Three strictly correlated electrons in a super-Gaussian dot with a Gaussian core

In the continuous plane, three electrons have a density ρ that is the sum of a part ∝ exp(−r²), holding 1, and a part ∝ exp(−r³/27), holding 2. Pairs at distance d repel with w = 1/d. V is the least mean repulsion of any plan, a joint distribution of the 3 positions with density ρ.

Bounds on V and on integrals are rounded outwards (lower ones down, upper ones up), and percentages come from the printed numbers. The tangent's constant term is rounded down.

For a closed-form bound, project each position stereographically to a unit vector X in three dimensions, with r = 1.7 on the equator. Then 1/d = cc′/|X − X′| for c² = 3.4/(2.89 + r²). By its tangent in |X − X′|² near 1.7², 1/|X − X′| is at least 0.6787 + 0.2035 X·X′. The pair sums are squares of Σc and ΣcX less self-terms, and a mean square is at least the squared mean. With ∫ρc ≥ 2.333, ∫ρc² ≤ 1.937 and |∫ρcX| ≥ 0.53, this gives V ≥ ½[0.6787(2.333² − 1.937) + 0.2035(0.53² − 1.937)] ≥ 1.02.

Upper bounds. The mean number N(r) within r is 1, 2 at r = 1.11, 2.18. Cut ρ into 1200 thin annuli of equal weight, deal them into 400 equally likely configurations, optimize each one's angles and rotate it at random. Placing electrons at N(r) = t, 1 + t, 2 + t for 0 < t < 1 gives V ≤ 1.07191, the zigzag t, 2 − t, 2 + t gives 1.02788, and annealing the deal gives 1.02561 (1 s).

Lower bounds. Suppose w ≥ g = u(r) + u(r′) + Σ_{l≤L} K_l(r, r′) cos lθ at all radii and mutual angles θ, where each kernel K_l is positive semidefinite. Summed over all pairs and self-pairs, its term is a sum of squared multipole moments, which average at least those of ρ (zero for l > 0). So V ≥ 2∫ρu + ½∬ρρK₀ − ½Σ∫ρK_l(r, r). A semidefinite program finds g in 18 radial splines, and interval arithmetic checks it everywhere, lowering it slightly where needed. Gaps to the best plan are relative to its repulsion:
L | unknowns | V ≥ | gap | time | g at r = r′ = 1.6
0 | 171 | 0.93342 | 9.0% | 4 s | 0.312
1 | 342 | 1.02510 | 0.050% | 6 s | 0.421 + 0.121 cos θ
2 | 513 | no gain | 0.050% | 7 s | 0.421 + 0.121 cos θ
3 | 684 | no gain | 0.050% | 9 s | 0.421 + 0.121 cos θ
Terms of g under 0.0005 in size are left out.

So 1.02510 ≤ V ≤ 1.02561. What follows is uncertified.

The bound's derivative approximates the Kantorovich potential v = δV/δρ; a trap −v would balance the repulsion. The last three columns are averages over the best plan, for an electron at r and for the count within r:
r | N(r) | ρ | v − v(3.6) | r² × outward force | distance to nearest neighbour | count's variance
0.41 | 0.20 | 0.35 | 0.674 | 0.03 | 2.4 | 0.16
0.78 | 0.60 | 0.25 | 0.594 | 0.15 | 2.1 | 0.24
1 | 0.87 | 0.19 | 0.537 | 0.26 | 2.0 | 0.11
1.3 | 1.22 | 0.13 | 0.456 | 0.46 | 2.2 | 0.24
1.6 | 1.52 | 0.092 | 0.377 | 0.67 | 2.3 | 0.28
1.9 | 1.78 | 0.069 | 0.301 | 0.88 | 2.3 | 0.37
2.3 | 2.09 | 0.052 | 0.211 | 1.11 | 2.5 | 0.29
2.7 | 2.37 | 0.038 | 0.134 | 1.30 | 2.8 | 0.23
3.6 | 2.81 | 0.014 | 0 | 1.59 | 3.8 | 0.16

How closely the rounded series for g follow w at r = r′ = 1.6:
θ | w | L = 1
15° | 2.394 | 0.538
30° | 1.207 | 0.526
45° | 0.817 | 0.507
60° | 0.625 | 0.482
75° | 0.513 | 0.452
90° | 0.442 | 0.421
105° | 0.394 | 0.390
120° | 0.361 | 0.361
150° | 0.324 | 0.316
180° | 0.312 | 0.300

Each program's dual is a relaxed pair distribution. In any plan 3 + 2⟨Σ_{i<j} cos lθ⟩ is a mean square, but these distributions need to keep it nonnegative only for l ≤ L:
l | L = 1 | plan
1 | 0.2 | 0.2
2 | 0.6 | 0.6
3 | 7 | 6
4 | 1.1 | 2.6
5 | 2.3 | 1.8
6 | 4 | 3.0

Some of the plan's configurations, as radii and angles from the outermost, with their repulsion before rounding:
2.7 at 0°, 2.2 at 141°, 0.29 at 267°: repulsion 1.00
2.9 at 0°, 1.8 at 126°, 0.52 at 267°: repulsion 1.02
2.1 at 0°, 2.0 at 120°, 0.69 at 241°: repulsion 1.11
3.5 at 0°, 1.2 at 111°, 0.86 at 263°: repulsion 1.00
4.9 at 0°, 1.0 at 99°, 0.98 at 263°: repulsion 0.894